Solvable potentials from below for a quadratic-plus-quartic potential in four dimensions

(a) A particle in four dimensions has H = −∇² + V with V = r⁴/4 − r²/2 (ħ²/2m = 1). E₀ < E₁ < … are its levels with angular momentum ℓ = 1. Bound the first levels from below, each by its own solvable potential, and enclose the spacing E₁ − E₀.
(b) As in (a), with V = r⁴/2 − r²/2.
(c) As in (a), with V = 9r⁴ − r²/2.

Bounds are rounded outwards (lower ones down, upper ones up). Percentages and bounds on E₁ − E₀ come from the rounded numbers as printed.

(a) Writing ψ = rYf(r), with Y a spherical harmonic, makes f a radial function in 6 dimensions, with ∇²f = f″ + 5f′/r and weight r⁵.

By the min–max principle, V ≥ V₀ + C everywhere puts each level at least C above the matching level of V₀. The best V₀ can differ for each n.

Level n = 0. The harmonic potential V₀ = r² has levels eₙ = 4n + 6. Since
  V − V₀ + 9/4 = r⁴/4 − 3r²/2 + 9/4 = (1/4)(r² − 3)² ≥ 0
min–max gives E₀ ≥ 6 − 9/4 = 15/4.

Level n = 1. The harmonic potential V₀ = 16r²/9 has levels eₙ = (4/3)(4n + 6). Since
  V − V₀ + 21/4 = r⁴/4 − 41r²/18 + 21/4 = (1/4)(r² − 41/9)² + 5/81 ≥ 0
min–max gives E₁ ≥ 40/3 − 21/4 = 97/12.

Level n = 2. The harmonic potential V₀ = 9r²/4 has levels eₙ = (3/2)(4n + 6). Since
  V − V₀ + 38/5 = r⁴/4 − 11r²/4 + 38/5 = (1/4)(r² − 11/2)² + 3/80 ≥ 0
min–max gives E₂ ≥ 21 − 38/5 = 67/5.

Upper bounds. The eigenvalues of H on any two-dimensional subspace, its Ritz values, lie above E₀ and E₁ in turn. Take φ = √r·e^(−3r²/4) and the orthogonal χ = (r² − 7/3)φ. Matrix elements are taken as (g, Hh) = ∫(g′h′ + Vgh). Averaging over the normalized φ², ⟨rⁿ⁺²⟩/⟨rⁿ⟩ = (n + 7)/3, so ⟨1/r²⟩ = 3/5, ⟨r²⟩ = 7/3, ⟨r⁴⟩ = 7, ⟨r⁶⟩ = 77/3 and ⟨r⁸⟩ = 1001/9. Then
  (φ, Hφ) = ⟨r⁴/4 + 7r²/4 − 3/2 + 1/(4r²)⟩ = 7/4 + 49/12 − 3/2 + 3/20 = 269/60
  (φ, Hχ) = ⟨r⁶/4 + 7r⁴/6 − 103r²/12 + 19/4 − 7/(12r²)⟩ = 77/12 + 49/6 − 721/36 + 19/4 − 7/20 = −47/45
  (χ, Hχ) = ⟨r⁸/4 + 7r⁶/12 − 515r⁴/36 + 331r²/9 − 14 + 49/(36r²)⟩ = 1001/36 + 539/36 − 3605/36 + 2317/27 − 14 + 49/60 = 4123/270
  ‖χ‖² = ⟨r⁴ − 14r²/3 + 49/9⟩ = 7 − 98/9 + 49/9 = 14/9
The Ritz values solve (E − 269/60)(E − 589/60) = 2209/3150, so E₀ ≤ 143/20 − √((8/3)² + 2209/3150) < 4.36 and E₁ ≤ 143/20 + √((8/3)² + 2209/3150) < 9.95.

So 3.75 ≤ E₀ ≤ 4.36 and 8.08 ≤ E₁ ≤ 9.95, which gives 3.72 ≤ E₁ − E₀ ≤ 6.20. Numerically (not certified) the levels are 4.338, 9.861 and 16.200, so the lower bounds 3.75, 8.08 and 13.40 miss by 11%, 32% and 51% of the first spacing.

(b) Level n = 0. The harmonic potential V₀ = 16r²/9 has levels eₙ = (4/3)(4n + 6). Since
  V − V₀ + 13/5 = r⁴/2 − 41r²/18 + 13/5 = (1/2)(r² − 41/18)² + 19/3240 ≥ 0
min–max gives E₀ ≥ 8 − 13/5 = 27/5.

Level n = 1. The harmonic potential V₀ = 9r²/4 has levels eₙ = (3/2)(4n + 6). Since
  V − V₀ + 19/5 = r⁴/2 − 11r²/4 + 19/5 = (1/2)(r² − 11/4)² + 3/160 ≥ 0
min–max gives E₁ ≥ 15 − 19/5 = 56/5.

Level n = 2. The harmonic potential V₀ = 4r² has levels eₙ = 2(4n + 6). Since
  V − V₀ + 81/8 = r⁴/2 − 9r²/2 + 81/8 = (1/2)(r² − 9/2)² ≥ 0
min–max gives E₂ ≥ 28 − 81/8 = 143/8.

Upper bounds. Take φ = √r·e^(−r²) and the orthogonal χ = (r² − 7/4)φ. Averaging over the normalized φ², ⟨rⁿ⁺²⟩/⟨rⁿ⟩ = (n + 7)/4, so ⟨1/r²⟩ = 4/5, ⟨r²⟩ = 7/4, ⟨r⁴⟩ = 63/16, ⟨r⁶⟩ = 693/64 and ⟨r⁸⟩ = 9009/256. Then
  (φ, Hφ) = ⟨r⁴/2 + 7r²/2 − 2 + 1/(4r²)⟩ = 63/32 + 49/8 − 2 + 1/5 = 1007/160
  (φ, Hχ) = ⟨r⁶/2 + 21r⁴/8 − 97r²/8 + 19/4 − 7/(16r²)⟩ = 693/128 + 1323/128 − 679/32 + 19/4 − 7/20 = −171/160
  (χ, Hχ) = ⟨r⁸/2 + 7r⁶/4 − 663r⁴/32 + 1215r²/32 − 21/2 + 49/(64r²)⟩ = 9009/512 + 4851/256 − 41769/512 + 8505/128 − 21/2 + 49/80 = 14749/1280
  ‖χ‖² = ⟨r⁴ − 7r²/2 + 49/16⟩ = 63/16 − 49/8 + 49/16 = 7/8
The Ritz values solve (E − 1007/160)(E − 2107/160) = 29241/22400, so E₀ ≤ 1557/160 − √((55/16)² + 29241/22400) < 6.11 and E₁ ≤ 1557/160 + √((55/16)² + 29241/22400) < 13.36.

So 5.40 ≤ E₀ ≤ 6.11 and 11.20 ≤ E₁ ≤ 13.36, which gives 5.09 ≤ E₁ − E₀ ≤ 7.96. Numerically (not certified) the levels are 6.088, 13.222 and 21.380, so the lower bounds 5.40, 11.20 and 17.87 miss by 9.6%, 28% and 49% of the first spacing.

(c) Level n = 0. The harmonic potential V₀ = 16r² has levels eₙ = 4(4n + 6). Since
  V − V₀ + 38/5 = 9r⁴ − 33r²/2 + 38/5 = 9(r² − 11/12)² + 3/80 ≥ 0
min–max gives E₀ ≥ 24 − 38/5 = 82/5.

Level n = 1. With the same comparison to V₀ = 16r², min–max gives E₁ ≥ 40 − 38/5 = 162/5.

Level n = 2. The harmonic potential V₀ = 25r² has levels eₙ = 5(4n + 6). Since
  V − V₀ + 145/8 = 9r⁴ − 51r²/2 + 145/8 = 9(r² − 17/12)² + 1/16 ≥ 0
min–max gives E₂ ≥ 70 − 145/8 = 415/8.

Upper bounds. Take φ = √r·e^(−5r²/2) and the orthogonal χ = (r² − 7/10)φ. Averaging over the normalized φ², ⟨rⁿ⁺²⟩/⟨rⁿ⟩ = (n + 7)/10, so ⟨1/r²⟩ = 2, ⟨r²⟩ = 7/10, ⟨r⁴⟩ = 63/100, ⟨r⁶⟩ = 693/1000 and ⟨r⁸⟩ = 9009/10000. Then
  (φ, Hφ) = ⟨9r⁴ + 49r²/2 − 5 + 1/(4r²)⟩ = 567/100 + 343/20 − 5 + 1/2 = 458/25
  (φ, Hχ) = ⟨9r⁶ + 91r⁴/5 − 643r²/20 + 19/4 − 7/(40r²)⟩ = 6237/1000 + 5733/500 − 4501/200 + 19/4 − 7/20 = −201/500
  (χ, Hχ) = ⟨9r⁸ + 119r⁶/10 − 5489r⁴/100 + 7851r²/200 − 21/5 + 49/(400r²)⟩ = 81081/10000 + 82467/10000 − 345807/10000 + 54957/2000 − 21/5 + 49/200 = 3311/625
  ‖χ‖² = ⟨r⁴ − 7r²/5 + 49/100⟩ = 63/100 − 49/50 + 49/100 = 7/50
The Ritz values solve (E − 458/25)(E − 946/25) = 40401/35000, so E₀ ≤ 702/25 − √((244/25)² + 40401/35000) < 18.3 and E₁ ≤ 702/25 + √((244/25)² + 40401/35000) < 37.9.

So 16.4 ≤ E₀ ≤ 18.3 and 32.4 ≤ E₁ ≤ 37.9, which gives 14.1 ≤ E₁ − E₀ ≤ 21.5. Numerically (not certified) the levels are 18.20, 37.60 and 59.64, so the lower bounds 16.4, 32.4 and 51.8 miss by 9.3%, 27% and 40% of the first spacing.